A lower bound from overlapping impurity models for the cation of stilbene in the Hubbard model

The neutral parent is C₁₄H₁₂, with the SMILES C(=Cc1ccccc1)c1ccccc1. Its 14 carbons, numbered in that order, have one π orbital each, and the 15 bonds are 1–2–…–8, 9–10–11–12–13–14, 1–9, 3–8 and 9–14. The Hamiltonian is H = −Σ tᵢⱼhᵢⱼ + U Σ nᵢ↑nᵢ↓, where hᵢⱼ = Σσ (c†ᵢσ cⱼσ + h.c.) hops along a bond. The hopping tᵢⱼ is 1.1 on 1–2, 0.9 on 1–9 and 2–3, and 1 on the other bonds, with U = 2.

We bound E₀, the lowest energy of this finite lattice model with 13 π electrons, by writing H as small impurity models plus free electrons.

Bounds are rounded outwards (lower ones down, upper ones up). Gaps and their percentages come from the printed numbers.

The Hückel levels are ±2.183, ±2.049, ±1.506, ±1.122, ±1 (twice) and ±0.582, so 13 free electrons leave an open shell, with one in the orbital at −0.582. The best determinant found gives −12.323 and a matrix-product state of bond dimension 320 gives E₀ ≤ −13.182. The difference, 0.859, serves as the correlation energy.

Let P be the spin-summed density matrix of free electrons at a temperature τ. For τ = 0.5, the best of seven tried for single atoms, the chemical potential is −0.22 and the occupations, each rounded from its full value, are 1.96, 1.95, 1.86, 1.72, 1.65 (×2), 1.34, 0.33, 0.16 (×2), 0.13, 0.06 and 0.02 (×2). In P, atom i is tied to just one other orbital, its bath fᵢ ∝ Σ Pᵢⱼcⱼ over j ≠ i. Since 2n↑n↓ = (n − 1)² + (n − 1), we take from H, for each atom, the two-orbital piece (nᵢ − 1)² − vΣσ(c†ᵢσfᵢσ + h.c.) + a(nᵢ − 1) + b(Σσ f†ᵢσfᵢσ − 1), with fᵢ normalized. What remains has no interaction, and the lowest energies of all the parts add up to a lower bound, although the fᵢ overlap. A piece's lowest energy is taken over all electron numbers. Below, fᵢ is row i of 100P, rounded and without its smallest entries, for the first of the equivalent atoms; v, a and b are tuned; and the slack is the piece's mean in the symmetry-averaged trial state less its bound.

atoms | fᵢ ∝ | v | a | b | energy ≥ | slack
1, 2 | 65c₂ + 43c₉ − 8c₄ − 8c₈ − 5c₁₁ − 5c₁₃ + 4c₃ + 3c₆ + 3c₁₀ + 3c₁₄ | 0.41 | 0.59 | 0.28 | −0.4765 | 0.079
3, 9 | 52c₄ + 52c₈ + 43c₂ − 16c₆ − 6c₉ + 4c₁ | 0.54 | 0.61 | 0.42 | −0.6964 | 0.067
4, 8, 10, 14 | 58c₅ + 52c₃ − 17c₇ − 8c₁ + 3c₂ + 3c₆ | 0.44 | 0.5 | 0.31 | −0.5182 | 0.063
5, 7, 11, 13 | 58c₄ + 57c₆ − 17c₈ − 5c₂ + 3c₇ | 0.63 | 0.43 | 0.3 | −0.8585 | 0.045
6, 12 | 57c₅ + 57c₇ − 16c₃ + 3c₁ + 3c₄ + 3c₈ | 0.44 | 0.52 | 0.33 | −0.5231 | 0.069

The 14 pieces add up to at least −8.8988. H's one-body matrix less theirs has eigenvalues e = −2.037, −1.813, −1.307, −0.983, −0.757 (twice), −0.733 (twice), −0.731, −0.730, −0.717, −0.440, −0.076 and 0.155, and the remainder is Σ e(n − 1) over those orbitals, plus (U/2)(13 − 14) = −1. With 13 electrons Σ e(n − 1) is at least −4.382, so E₀ ≥ −1 − 4.382 − 8.8988 = −14.2808. The 14 pieces' slacks add up to 0.862, which is 78% of the 1.0988 between this and the upper bound.

With P unrounded, τ sets how far the baths reach. A piece can also be a bond with its baths (orthogonalized to it and each other), any one-body terms and tuned shares of U. Each bound is found and verified in about 0.1 s for atoms and 0.4 s for bonds, and gaps are shares of the correlation energy.

τ | neighbours' share of Σ Pᵢⱼ², i ≠ j | E₀ ≥ from 14 atoms | gap | E₀ ≥ from 15 bonds | gap
0.1 | 89% | −14.369 | 138% | −13.806 | 73%
0.2 | 90% | −14.406 | 142% | −13.735 | 64%
0.3 | 92% | −14.392 | 141% | −13.693 | 59%
0.5 | 95% | −14.291 | 129% | −13.648 | 54%
0.7 | 98% | −14.309 | 131% | −13.684 | 58%
1 | 99% | −14.441 | 147% | −13.767 | 68%
2 | 99.9% | −14.680 | 174% | −13.887 | 82%

At τ = 0.5, the 18 connected triples with their baths (up to six orbitals, 17 s) give E₀ ≥ −13.366, a gap of 21%. Without baths, the bounds and gaps are −18.303 (596%) for atoms, −16.806 (422%) for bonds, −14.855 (195%) for triples and −14.082 (105%) for connected sets of four. At best, −13.366 ≤ E₀ ≤ −13.182. At other U, the best of those temperatures give:

U | best determinant | E₀ ≤ | τ | E₀ ≥ from atoms | gap | τ | E₀ ≥ from bonds | gap
0.5 | −16.803 | −16.857 | 0.3 | −17.070 | 394% | 0.3 | −16.948 | 169%
1 | −15.305 | −15.522 | 0.3 | −15.980 | 211% | 0.3 | −15.717 | 90%
4 | −7.763 | −9.779 | 1 | −12.035 | 112% | 1 | −10.808 | 51%
8 | −4.668 | −6.501 | 2 | −9.825 | 181% | 2 | −8.193 | 92%